Anticommutation bounds for Ising bonds with mixed axes on a hexagonal antiprism

With Pauli matrices X, Y, Z on 12 sites, H is the sum of
−XᵢXⱼ on i–j = 1–2, 2–9, 4–5, 5–12, 7–12, 9–10
−3ZᵢZⱼ on i–j = 2–8, 3–9, 5–11, 6–12
−2YᵢYⱼ on i–j = 1–6, 1–7, 1–8, 2–3, 3–4, 3–10, 4–10, 4–11, 5–6, 6–7, 7–8, 8–9, 10–11, 11–12
Bound its lowest eigenvalue E₀.

Bounds, including those on the stars' eigenvalues, are rounded outwards (lower ones down, upper ones up). Percentages come from the printed bounds.

The 24 terms alone give E₀ ≥ −6×1 − 4×3 − 14×2 = −46. If strings P anticommute in pairs, (Σ cP)² = Σ c². Split H into such groups, and add up their minima:
  −X₁X₂ − 2Y₁Y₇ ≥ −√5
  −X₂X₉ − 3Z₂Z₈ − 2Y₂Y₃ ≥ −√14
  −X₄X₅ − 3Z₅Z₁₁ − 2Y₅Y₆ ≥ −√14
  −X₅X₁₂ − 3Z₆Z₁₂ − 2Y₁₁Y₁₂ ≥ −√14
  −X₇X₁₂ − 2Y₇Y₈ ≥ −√5
  −X₉X₁₀ − 3Z₃Z₉ − 2Y₃Y₁₀ ≥ −√14
  the 8 terms left, one by one, ≥ −16
So E₀ ≥ −2×√5 − 4×√14 − 8×2 ≥ −35.439.

Halving some terms between two groups does better:
  −0.5X₁X₂ − 1.5Z₂Z₈ − 2Y₁Y₈ ≥ −√6.5
  −0.5X₁X₂ − 2Y₁Y₇ ≥ −√4.25
  −0.5X₂X₉ − 1.5Z₂Z₈ − 2Y₂Y₃ ≥ −√6.5
  −0.5X₂X₉ − 1.5Z₃Z₉ − 2Y₈Y₉ ≥ −√6.5
  −0.5X₄X₅ − 1.5Z₅Z₁₁ − 2Y₄Y₁₁ ≥ −√6.5
  −0.5X₄X₅ − 2Y₃Y₄ ≥ −√4.25
  −0.5X₅X₁₂ − 1.5Z₅Z₁₁ − 2Y₁₁Y₁₂ ≥ −√6.5
  −0.5X₅X₁₂ − 1.5Z₆Z₁₂ − 2Y₅Y₆ ≥ −√6.5
  −0.5X₇X₁₂ − 1.5Z₆Z₁₂ − 2Y₆Y₇ ≥ −√6.5
  −0.5X₇X₁₂ − 2Y₇Y₈ ≥ −√4.25
  −0.5X₉X₁₀ − 1.5Z₃Z₉ − 2Y₃Y₁₀ ≥ −√6.5
  −0.5X₉X₁₀ − 2Y₄Y₁₀ ≥ −√4.25
  −2Y₁Y₆ ≥ −2
  −2Y₁₀Y₁₁ ≥ −2
So E₀ ≥ −8×√6.5 − 4×√4.25 − 2×2 ≥ −32.643.

Or split H into stars, each with half of each of one site's bonds. Their lowest eigenvalues are at least −3.042 for {1,4,7,10}, −2.062 for {2,5,9,12} and −3.355 for {3,6,8,11}, so E₀ ≥ −33.836.

From above, take a stabilizer state with Y₁Y₆ = Y₁Y₇ = Y₁Y₈ = Y₂Y₃ = Y₃Y₄ = Y₃Y₁₀ = Y₄Y₁₁ = Y₅Y₆ = Y₈Y₉ = Y₁₁Y₁₂ = +1. Then Y₄Y₁₀ = Y₃Y₄·Y₃Y₁₀ = +1, Y₆Y₇ = Y₁Y₆·Y₁Y₇ = +1, Y₇Y₈ = Y₁Y₇·Y₁Y₈ = +1 and Y₁₀Y₁₁ = Y₃Y₄·Y₃Y₁₀·Y₄Y₁₁ = +1. The other 10 terms average 0, as each anticommutes with one of these (X₁X₂ with Y₁Y₆, X₂X₉ with Y₂Y₃, X₄X₅ with Y₃Y₄, X₅X₁₂ with Y₅Y₆, X₇X₁₂ with Y₁Y₇, X₉X₁₀ with Y₃Y₁₀, Z₂Z₈ with Y₁Y₈, Z₃Z₉ with Y₂Y₃, …). So E₀ ≤ −14×2 = −28.

A Lanczos vector on 4096 states certifies E₀ ≤ −30.70014. Relative to that upper bound, the groups are 6.3% off, the stars 10% and the stabilizer state 8.8%. A moment bound minimizes ⟨H⟩ requiring only ⟨O†O⟩ ≥ 0, for O in the span of 1 and:
  the 36 single Paulis (17 moments after symmetry): no gain over −46
  the 24 terms, knowing only which anticommute (Lovász): E₀ ≥ −31.623, 3.0% off
  the terms, with their true products (70 moments): E₀ ≥ −31.562, 2.8% off
  + all strings on a site or bond (333 moments, 0.2 s): E₀ ≥ −31.028, 1.1% off
  + products of touching terms (554 moments, 0.4 s): E₀ ≥ −30.7032, 0.010% off
  + products of any two terms (1472 moments, 11 s): E₀ ≥ −30.7002, <0.001% off

Uncertified means of each type of term:
term | Lovász | last relaxation | a ground state
XX | 0.253 | 0.153 | 0.153
ZZ | 0.439 | 0.364 | 0.364
YY | 0.887 | 0.907 | 0.907